Testing second-order perturbation theory for a quartic single well

A particle on the line has H = −d²/dx² + V with V = x⁴/3 + x³ + x² (ħ²/2m = 1). E₀ is its lowest energy. Let C be the energy through second order in P = x⁴/3 + x³. First order is too high and the second-order term is negative, which suggests E₀ ≥ C. Prove or refute this.

Bounds are rounded outwards (lower ones down, upper ones up), and in the proof C is rounded towards E₀. Gaps and percentages come from the rounded numbers as printed.

Without P the state is φ = e^(−x²/2), at energy 1. Averaging over the normalized φ², x is Gaussian with mean 0 and variance 1/2, so ⟨x⟩ = 0, ⟨x²⟩ = 1/2, ⟨x³⟩ = 0, ⟨x⁴⟩ = 3/4, ⟨x⁵⟩ = 0, ⟨x⁶⟩ = 15/8, ⟨x⁷⟩ = 0 and ⟨x⁸⟩ = 105/16. Then the first order is ⟨x⁴/3 + x³⟩ = 1/4. The correction gφ solves −g″ + 2xg′ = −x⁴/3 − x³ + 1/4, and matching powers gives g = −x⁴/24 − x³/6 − x²/8 − x/2. The second order is
  ⟨g(P − 1/4)⟩ = ⟨−x⁸/72 − 7x⁷/72 − 5x⁶/24 − 7x⁵/24 − 47x⁴/96 + x³/24 + x²/32 + x/8⟩ = −35/384 − 25/64 − 47/128 + 1/64 = −5/6
so C = 1 + 1/4 − 5/6 = 5/12 < 0.417.

For real W(x), integrating ‖ψ′ + Wψ‖² by parts gives H = A†A + U, with A = d/dx + W and U = V + W′ − W². As A†A ≥ 0, E₀ ≥ inf U, and a number lies under U if the difference can be written with no negative term. With W = ax, U = x⁴/3 + x³ + (1 − a²)x² + a, and inf U is largest near a = 0.500. For W = x/2,
  W′ = 1/2 and W² = x²/4
  U = x⁴/3 + x³ + 3x²/4 + 1/2
  U − 1/2 = x⁴/3 + x³ + 3x²/4 = (1/3)x²(x + 3/2)² ≥ 0
so E₀ ≥ 1/2 = 0.5. That exceeds C, so the claim is true here.

Upper bound. The mean energy of any trial state is at least E₀. Take ψ = φ = e^(−(x + 1/2)²/2), so that ψ′/φ = −x − 1/2. Averaging over the normalized φ², x is Gaussian with mean −1/2 and variance 1/2, so ⟨x⟩ = −1/2, ⟨x²⟩ = 3/4, ⟨x³⟩ = −7/8 and ⟨x⁴⟩ = 25/16. Then
  kinetic = ⟨x² + x + 1/4⟩ = 3/4 − 1/2 + 1/4 = 1/2
  potential = ⟨x⁴/3 + x³ + x²⟩ = 25/48 − 7/8 + 3/4 = 19/48
and E₀ ≤ 1/2 + 19/48 = 43/48 < 0.896.

So 0.500 ≤ E₀ ≤ 0.896, a gap of 45% of the zero-point energy. Numerically (uncertified) E₀ ≈ 0.8719. On the same scale the lower bound misses it by 43%, and the upper by 2.8%. C ≈ 0.4167 lies below the numerical E₀ by 52% of that scale.